Ground state of 14 particles with the Yukawa repulsion exp(−r)/r on a spherical cap

14 identical classical particles lie on the part z ≥ 1/2 of the sphere ρ² + z² = 1 (ρ is the distance from the z axis). Each of the 91 pairs adds v = exp(−r)/r, with r the straight-line distance. Enclose the lowest energy E₀ over all configurations.

Bounds, including the cost of any other n, are rounded outwards (lower ones down, upper ones up). Gaps come from the printed bounds, and shares of the gap are rounded so that they add up.

The tangent in r² at r = 1.27 gives v ≥ 0.4721 − 0.15561r² (rounded outwards). All points lie in a ball of squared radius 0.75, so Σ_pairs r² ≤ 147, and E₀ ≥ 20.0. A regular 14-gon at ρ = 0.86 has the distances 0.383, 0.746, 1.072, 1.345, 1.55, 1.677, 1.72. Unrounded, they give v = 1.7819, 0.63532, 0.31908, 0.19379, 0.13701, 0.11149, 0.10411, so E₀ ≤ 45.23.

The best of 600 numerical descents (point group Cs), with its particles grouped by place on the meridian, and with distances and energies from the unrounded positions:
particles | ρ | z | azimuths φ (°) | nearest r | Σv within
3 | 0.385 | 0.923 | 0 120 240 | 0.64 to 0.65 | 2.3071
11 | 0.866 | 0.5 | 0 33 65 98 131 164 196 229 262 295 327 | 0.48 to 0.49 | 23.3170
Pairs between rows add 13.8134. The total, verified and rounded up, gives E₀ ≤ 39.4375.

Let K(x, x′) = Σ_m K_m(s, s′) cos m(φ − φ′), s being the place on the meridian. If each K_m is a positive semidefinite form in a few functions of s, then Σ_ij K, with i = j included, is a sum of squares. Subtracting it and sharing the one-body terms among the pairs gives E₀ ≥ 91 min [v − 2K(x, x′) + W(x) + W(x′)] with W = −K(x, x)/13. With functions adapted to the trial configuration above, a semidefinite program picks K at sampled positions, and the minimum is then bounded rigorously on small cells that cover all positions. Its dual, the relaxed optimum, is a pair distribution that no configuration need have. The table gives its (uncertified) particle count and mean z in zones cut midway between the rows above. Gaps are relative to 14a|v′(a)| = 26.5, with a = 0.484 the median nearest distance.
functions for m = 0, 1, … | relaxed optimum | lower bound | gap | seconds
3 2 1 | 0.04 at 0.92, 13.96 at 0.5 | 28.1 | 43% | 4.8
4 2 2 1 1 1 | 2.3 at 0.94, 11.7 at 0.5 | 37.43 | 7.6% | 4.4
5 4 3 3 2 1 1 1 | 3 at 0.92, 11 at 0.5 | 39.110 | 1.2% | 6.6
7 5 5 4 4 3 3 2 2 1 1 1 | 3 at 0.92, 11 at 0.5 | 39.4292 | 0.031% | 5.8
9 8 7 6 6 5 5 4 4 3 3 2 2 2 1 1 1 | 3 at 0.92, 11 at 0.5 | 39.4304 | 0.027% | 6.6

A harmonic costs nothing on a thin ring where its own sum vanishes. On the trial's largest row, the unrounded angles give Σ_ij cos m(φ − φ′) = 3×10⁻⁹, 1×10⁻⁶, 0.01, 0, 0.0002, 0.0001, 1×10⁻⁹, 0.09, 2×10⁻⁵, 7×10⁻⁷, 120.66, 2×10⁻⁷, 7×10⁻⁵, 0.28 for m = 1 to 14. Of the best kernel's gap of 0.0071 (with shares from unrounded values), 34% is the trial's Σ_ij K, led by m = 3 (20%) and m = 8 (13%). Passing from sampled positions to whole cells loses 52%, and the rest is pairs above the minimum.

The number n of particles with z > cos(11π/48) ≈ 0.752 is 3 in the trial and 3 in the best kernel's relaxed optimum. Once n is fixed, pairs with two, one or no particles there can have separate minima. For n = 3 a new kernel gives 3 × 0.3693602 + 33 × 0.4343944 + 55 × 0.4361408 ≥ 39.4308. One more kernel is made for n = 0 to 2 together and one for n = 4 to 14 together (25 s in all), and each n takes the best bound from any kernel, the earlier ones included:
n | E, at least
0 | 40.9254
1 | 40.7239
2 | 39.9797
3 | 39.4308
4 | 39.8026
5 | 40.4931
6 to 14 | 41.2176
Every ground state thus has n = 3, and any other n costs at least 0.36 more. In all, 39.4308 ≤ E₀ ≤ 39.4375, a gap of 0.025% against the tangent's 73%.